Band minimum with Rashba spin–orbit coupling, in a square lattice with plane group p4

A spin-½ particle in the infinite plane has H = p² + 0.5 p₁σy − 0.5 p₂σx + V, where p₁ and p₂ are the components of −i∇ along ∇x and across it (on the side of ∇y), and

V = 2 C₁ − 0.6 C₂ − 0.5 C₃
C₁ = cos x cos y
C₂ = cos 2x + cos 2y
C₃ = cos(2x − y) + cos(x + 2y)

Lengths are in units of a/2π and energies of (2πħ/a)²/2m, for a square of side a. Reciprocal vectors G = (h, j) have integer entries, and |G|² = h² + j². Bound its least energy E₁ over all Bloch vectors.

Bounds are rounded outwards (lower ones down, upper ones up), and squared distances are rounded up. Percentages come from the printed numbers.

Term by term V ≥ −(2×1 + 0.6×2 + 0.5×2) = −4.2, and subdividing the cell proves V ≥ v = −3.21. First bound E₀, the least energy of p² + V, whose eigenfunction is positive and so fully symmetric.

function | t = p² | mean square
f₁ = 1 | 0 | 1
f₂ = cos x + cos y | 1 | 1
f₃ = cos x cos y | 2 | 1/4
f₄ = cos 2x + cos 2y | 4 | 1
f₅ = cos(2x + y) + cos(x − 2y) | 5 | 1
f₆ = cos(2x − y) + cos(x + 2y) | 5 | 1
f₇ = cos 2x cos 2y | 8 | 1/4
f₈ = cos 3x + cos 3y | 9 | 1
f₉ = cos(3x + y) + cos(x − 3y) | 10 | 1
f₁₀ = cos(3x − y) + cos(x + 3y) | 10 | 1
f₁₁ = cos(3x − 2y) + cos(2x + 3y) | 13 | 1

C₁f₁ = f₃
C₂f₁ = f₄
C₃f₁ = f₆
Vf₁ = 2 f₃ − 0.6 f₄ − 0.5 f₆
C₁f₃ = (1/4) f₁ + (1/4) f₄ + (1/4) f₇
C₂f₃ = f₃ + (1/4) f₉ + (1/4) f₁₀
C₃f₃ = (1/4) f₂ + (1/4) f₅ + (1/4) f₈ + (1/4) f₁₁
Vf₃ = 0.5 f₁ − 0.125 f₂ − 0.6 f₃ + 0.5 f₄ − 0.125 f₅ + 0.5 f₇ − 0.125 f₈ − 0.15 f₉ − 0.15 f₁₀ − 0.125 f₁₁

Orthogonal to f₁ and f₃, p² + V ≥ t + v ≥ 1 − 3.21 = −2.21. So E = −2.235 is a lower bound if the Schur complement of p² + V − E on f₁ and f₃ is nonnegative. Each other function lowers that by at most the product of its couplings over t + v − E, which leaves [[a, b], [b, c]], with
a = 2.235 − 0.36/3.025 − 0.25/4.025 ≥ 2.0538
c = 0.90875 − 0.015625/0.025 − 0.25/3.025 − 0.015625/4.025 − 0.0625/7.025 − 0.015625/8.025 − 0.045/9.025 − 0.015625/12.025 ≥ 0.18
|b| = |0.5 + 0.3/3.025| ≤ 0.5992
As a > 0 and ac ≥ b², E₀ ≥ −2.235. From above, f₁ + u f₃ has energy (u + 0.35 u²)/(1 + 0.25 u²), and u = −1 gives E₀ ≤ −0.520. More functions give −0.8051 ≤ E₀ ≤ −0.8050.

Without V the least energy is min [p² − 0.5 |p|] = −0.0625, so E₁ ≥ −3.273. Multiplying the minimizing spinor plane wave by that eigenfunction gives E₁ ≤ E₀ − 0.0625 ≤ −0.867. Completing squares, H = (p₁ + 0.25σy)² + (p₂ − 0.25σx)² − 0.125 + V. A gauge field, even a matrix one, can't bring the kinetic energy below that of the spinor's modulus, so this diamagnetic inequality gives E₁ ≥ E₀ − 0.125 ≥ −0.931. Or give a share s of p² to the spin terms and the rest to V, and add the two parts' least energies. These rows include the best of s = 0.1, 0.2, …, 0.9:

s | spin part ≥ | lattice part ≥ | E₁ ≥
0.2 | −0.313 | −0.981 | −1.294
0.4 | −0.157 | −1.217 | −1.374

V's symmetries, with the spin turned to match, and time reversal leave 1/4 of the zone, a triangle with corners Γ = (0, 0), M = (1/2, 1/2) and M′ = (1/2, −1/2). Keep 218 spinor waves, and use H ≥ p² − 0.5 |p| − 3.21 on the rest, with |p| ≥ |G| − max |k|, in a Schur complement at energy 0.5, to get a lower matrix. Cut the domain into cells, and let μ be the lower matrix's least eigenvalue at k, which is at most the lowest band there. For any point c, μ − |k − c|² is concave in k, so its least value at the corners bounds the whole cell. With rounded entries, eight triangles give E₁ ≥ −0.929:

corners | μ there | c | squared distance to c | least difference
Γ, (1/4, 0), (1/4, −1/4) | −0.883, −0.906, −0.900 | (0.17, −0.11) | 0.041, 0.019, 0.026 | −0.926
Γ, (1/4, 1/4), (1/4, 0) | −0.883, −0.900, −0.906 | (0.17, 0.11) | 0.041, 0.026, 0.019 | −0.926
(1/4, −1/4), (1/2, −1/4), M′ | −0.900, −0.879, −0.845 | (0.33, −0.31) | 0.010, 0.033, 0.065 | −0.912
(1/4, −1/4), (1/2, 0), (1/2, −1/4) | −0.900, −0.890, −0.879 | (0.37, −0.13) | 0.029, 0.034, 0.032 | −0.929
(1/4, 0), (1/4, 1/4), (1/2, 0) | −0.906, −0.900, −0.890 | (0.34, 0.11) | 0.021, 0.028, 0.038 | −0.928
(1/4, 0), (1/2, 0), (1/4, −1/4) | −0.906, −0.890, −0.900 | (0.34, −0.11) | 0.021, 0.038, 0.028 | −0.928
(1/4, 1/4), (1/2, 1/4), (1/2, 0) | −0.900, −0.879, −0.890 | (0.37, 0.13) | 0.029, 0.032, 0.034 | −0.929
(1/4, 1/4), M, (1/2, 1/4) | −0.900, −0.845, −0.879 | (0.33, 0.31) | 0.010, 0.065, 0.033 | −0.912

Ritz's value at about (0.271, 0), found by the bisection below, gives E₁ ≤ −0.905891. The slack is the distance to the best upper bound, as a share of E₀ − E₁ ≈ 0.101. Now bisect the worst cell repeatedly, each half keeping its parent's bound if that is better. Here the corner values and distances aren't rounded.

method | E₁ ≥ | slack | time
diamagnetic | −0.931 | 25% | –
sharing, s = 0.2 | −1.294 | 384% | –
one triangle | −1.096 | 188% | 68 ms
eight triangles | −0.927 | 21% | 0.7 s
30 triangles | −0.9096 | 3.7% | 2.2 s
120 triangles | −0.905978 | 0.086% | 7.8 s
500 triangles | −0.905893 | 0.0020% | 31 s

So −0.905893 ≤ E₁ ≤ −0.905891. At Γ the band is at least −0.883, so the minimum isn't there. The spin terms gain between 1.61 and 1.62 times what they do without V. At other couplings:

spin–orbit terms times | E₀ − E₁ | without V | a near-best k
0.5 | [0.024, 0.026] | 0.016 | (0.13, 0)
1 | [0.100, 0.101] | 0.063 | (0.27, 0)
1.5 | [0.229, 0.230] | 0.141 | (0.45, 0)